Quantum bond vibrations in a C₁₈H₁₂ skeleton with one five-membered ring, one six-membered ring and two seven-membered rings

In a Su–Schrieffer–Heeger model without Coulomb terms, 18 π electrons in all, each of spin ½, move on 18 carbon atoms, bonded along 1–2–3–4–5–6–7–8–9–10–11–1, 3–9, 6–18–17–16–7, 8–15–14–13–12–10. The one-electron matrix h has −t on each of the 21 bonds, and each t is the coordinate of its own untruncated oscillator, with the potential (t − 1)²/κ and the quantum ω. In units of an unstrained bond's hopping, κ = 0.5 and ω = 0.05. Enclose the ground energy E, counted from the free oscillators' zero-point energy.

Bounds are rounded outwards (lower ones down, upper ones up), and both terms of a bond's energy are rounded so as to lower it. The tables' gaps come from the printed numbers.

At t = 1, det(x + h) = x¹⁸ − 21x¹⁶ + 180x¹⁴ − 2x¹³ − 818x¹² + 24x¹¹ + 2141x¹⁰ − 106x⁹ − 3276x⁸ + 212x⁷ + 2835x⁶ − 186x⁵ − 1275x⁴ + 54x³ + 259x² − 4x − 17. The occupied Hückel levels are −2.497, −2.134, −1.813, −1.515, −1.376, −1.152, −0.944, −0.576, −0.345, which before rounding give −24.705. A Lewis structure that doubles 1–2, 3–9, 4–5, 6–18, 7–8, 10–11, 12–13, 14–15, 16–17, at t = 1.5, gives E ≤ −9·2.5 = −22.5.

At any geometry the electrons' energy is at least −tr|X|, with X = h − μ, and tr|X| ≤ tr(A + XA⁻¹X)/2 for every matrix A > 0. That is quadratic in the t's, so H lies above a set of softened harmonic oscillators. For μ = 0 and a diagonal A, each atom adds −A/2. A bond gains −ct², with c the mean of 1/A on its two atoms, and its ground energy is −c/(1 − κc) + (ω/2)(√(1 − κc) − 1).
A = 2, as in McClelland's bound, gives E ≥ −18·1 − 21(0.6667 + 0.0034) = −32.0721. Better, take A = 1.9 on the twelve atoms with two bonds and 2.3 on the six atoms with three bonds:
eight bonds of type 2–2: c = 10/19, 1 − κc = 14/19, energy −0.7143 − 0.0036
eight bonds of type 2–3: c = 210/437, 1 − κc = 332/437, energy −0.6326 − 0.0033
five bonds of type 3–3: c = 10/23, 1 − κc = 18/23, energy −0.5556 − 0.0029
So E ≥ −(12·1.9 + 6·2.3)/2 − 8·0.7179 − 8·0.6359 − 5·0.5585 = −31.9229.

From above, relaxing the bonds to t = 1 + κp, with p the bond order, moves the levels to −3.19, −2.75, −2.37, −1.97, −1.81, −1.50, −1.21, −0.77, −0.50, at an elastic cost of 3.732. From the unrounded levels, that determinant gives E ≤ −28.424, and mixing in states with one phonon and one electron–hole pair gives E ≤ −28.453 (50 ms). The unrounded levels' HOMO–LUMO gap goes from 0.694 to 0.966. The tables give upper minus lower bound relative to the upper bound's gain over Hückel, here 3.748. The choice A = |X|, with μ at the Fermi level, makes the inequality exact at one geometry. At the relaxed one its diagonal is 1.77, 1.68, 2.03, 1.67, 1.69, 1.98, 1.96, 1.95, 1.95, 2.03, 1.68, 1.64, 1.72, 1.70, 1.67, 1.66, 1.73, 1.65. The first two rows are worked above, and each later bound is a separate certificate with a full matrix A.
A | E ≥ | gap
a number | −32.0721 | 97%
by number of bonds | −31.9229 | 93%
|X| with every t ≈ 1.29 | −28.595 | 3.8%
|X| at the relaxed geometry | −28.541 | 2.3%
optimized (80 ms) | −28.540 | 2.3%

At the relaxed geometry the comparison potential touches the true one and is convex, so for classical nuclei that geometry is the global minimum (to 10⁻⁶ in energy). The optimized A leaves frequencies of 0.67 to 0.88 times ω. Against the determinant it loses 0.116, 0.87% of that in the potential's minimum and 99.13% in zero-point energy, while the phonon admixture gains 0.029. Uncertified:
bonds | Hückel p | relaxed t | mean t in the lower bound
1–2 | 0.66 | 1.33 | 1.33
1–11 | 0.67 | 1.34 | 1.33
2–3 | 0.60 | 1.31 | 1.31
3–4 | 0.49 | 1.23 | 1.23
3–9, 9–10 | 0.51 | 1.26 | 1.26
4–5 | 0.76 | 1.39 | 1.39
5–6, 10–12 | 0.51 | 1.24 | 1.24
6–7 | 0.46 | 1.23 | 1.23
6–18 | 0.61 | 1.32 | 1.31
7–8 | 0.50 | 1.26 | 1.25
7–16 | 0.59 | 1.29 | 1.29
8–9 | 0.52 | 1.26 | 1.25
8–15 | 0.54 | 1.26 | 1.26
10–11 | 0.59 | 1.30 | 1.30
12–13 | 0.73 | 1.38 | 1.38
13–14 | 0.57 | 1.27 | 1.27
14–15 | 0.71 | 1.37 | 1.37
16–17 | 0.66 | 1.34 | 1.34
17–18 | 0.64 | 1.31 | 1.31

one change | range of relaxed t | E ≥, relaxed A | E ≥, optimized A | E ≤ | gap
ω = 0.03 | as above | −28.495 | −28.494 | −28.441 | 1.4%
ω = 0.3 | as above | −29.123 | −29.090 | −28.574 | 13%
ω = 0.5 | as above | −29.588 | −29.506 | −28.653 | 22%
ω = 1 | as above | −30.751 | −30.478 | −28.807 | 41%
κ = 0.1 | 1.05 to 1.08 | −25.474 | −25.473 | −25.453 | 2.7%
κ = 0.2 | 1.09 to 1.15 | −26.241 | −26.241 | −26.203 | 2.5%
κ = 0.3 | 1.14 to 1.23 | −27.008 | −27.008 | −26.952 | 2.5%
κ = 1.2 | 1.49 to 2.00 | −33.925 | −33.919 | −33.732 | 2.1%
κ = 1.5 | 1.57 to 2.29 | unstable | −36.250 | −36.021 | 2.0%